An electron in a spherical shell with a metal core: local-energy bounds

In effective atomic units, H = −½∇² − 0.25/(r² − 0.25) acts in the 3D continuum region 0.5 < r < 2, with ψ = 0 on both walls. The potential is the attraction to the electron's image in a grounded metal core. Bound E, the lowest level with ℓ = 1, from both sides. Levels are counted within that sector.

Bounds are rounded outwards (lower ones down, upper ones up). Gaps come from the printed numbers.

Put r = 0.5 + 1.5x and write the radial function as f(x)/r. On 0 < x < 1,
  Hf = [−(4x + 30x² + 72x³ + 54x⁴)f″ − (3 − 54x − 81x²)f]/(18x + 135x² + 324x³ + 243x⁴).
The boundary conditions are f(0) = 0 and f(1) = 0. If f > 0 inside, E lies between the extremes of the local energy e = Hf/f (Barta). For e to stay finite, f needs f″(0) = −(3/4)f′(0) and f″(1) = 0.

Degree 4 allows:
  f = x(1 − x)(8 + 5x − 6x²) = 8x − 3x² − 11x³ + 6x⁴,
  f′ = 8 − 6x − 33x² + 24x³,
  f″ = −6 − 66x + 72x²,
  (18x + 135x² + 324x³ + 243x⁴)·Hf = 885x² + 2643x³ + 2061x⁴ − 2187x⁵ − 3402x⁶,
  e = (295 + 1176x + 1863x² + 1134x³)/(48 + 390x + 1053x² + 918x³ − 243x⁴ − 486x⁵).
Expand both polynomials in x^j(1 − x)^(5 − j):
j | numerator | denominator | ratio
0 | 295 | 48 | 6.15
1 | 2651 | 630 | 4.21
2 | 9517 | 3093 | 3.08
3 | 16729 | 6897 | 2.43
4 | 14036 | 6552 | 2.14
5 | 4468 | 1680 | 2.66
The denominators are positive, so f has no other zero and e is a weighted mean of the ratios. Rows 4 and 0 prove 2.14 ≤ E ≤ 6.15.

Degree 6 does better:
  f = x(1 − x)(8 + 5x + 13x² − 28x³ + 11x⁴) = 8x − 3x² + 8x³ − 41x⁴ + 39x⁵ − 11x⁶,
  f′ = 8 − 6x + 24x² − 164x³ + 195x⁴ − 66x⁵,
  f″ = −6 + 48x − 492x² + 780x³ − 330x⁴,
  (18x + 135x² + 324x³ + 243x⁴)·Hf = 429x² + 1422x³ + 8820x⁴ + 9069x⁵ − 20874x⁶ − 15795x⁷ + 16929x⁸,
  e = (143 + 617x + 3557x² + 6580x³ − 378x⁴ − 5643x⁵)/(48 + 390x + 1167x² + 1605x³ + 615x⁴ − 1476x⁵ − 1080x⁶ + 891x⁷).
Expand both polynomials in x^j(1 − x)^(7 − j):
j | numerator | denominator | ratio
0 | 143 | 48 | 2.979
1 | 1618 | 726 | 2.229
2 | 10262 | 4515 | 2.273
3 | 38625 | 14970 | 2.580
4 | 78857 | 28185 | 2.798
5 | 80531 | 28527 | 2.823
6 | 36388 | 12744 | 2.855
7 | 4876 | 2160 | 2.257
Rows 1 and 0, rounded outwards, prove 2.228 ≤ E ≤ 2.980.

The next level in the sector is Δ ≈ 6.62 higher. Polynomials fitted to flatten e about a numerical solution's energy, checked exactly, give:
degree | lower | upper | gap/Δ | seconds
6 | 2.40 | 3.01 | 0.092 | 0.009
8 | 2.62 | 2.75 | 0.020 | 0.01
10 | 2.671 | 2.692 | 0.0032 | 0.02
12 | 2.6791 | 2.6823 | 4.8e-4 | 0.02
15 | 2.68054 | 2.68072 | 2.7e-5 | 0.02
18 | 2.6806263 | 2.6806352 | 1.3e-6 | 0.03
22 | 2.68063060 | 2.68063077 | 2.6e-8 | 0.05

At E ≈ 2.681 the eigenfunction's series begins x − 0.375x² + 1.22x³ − 9.44x⁴ + 27.3x⁵, and f/8 begins x − 0.375x² + x³ − 5.13x⁴ + 4.88x⁵. The printed f of degree 6 has ⟨r⟩ ≈ 1.269, against 1.265 for the eigenfunction (both uncertified). Its bounds are 0.11 Δ apart, while its mean energy is only 1.1e-4 Δ above E (from unrounded values).

Local-energy bounds on the lowest level at four values of ℓ:
ℓ | lower | upper
0 | 1.9277 | 1.9278
1 | 2.6806 | 2.6807
2 | 4.0748 | 4.0749
3 | 5.9582 | 5.9583
So E lies above the lowest level of ℓ = 0, and below every level of ℓ = 2 and 3.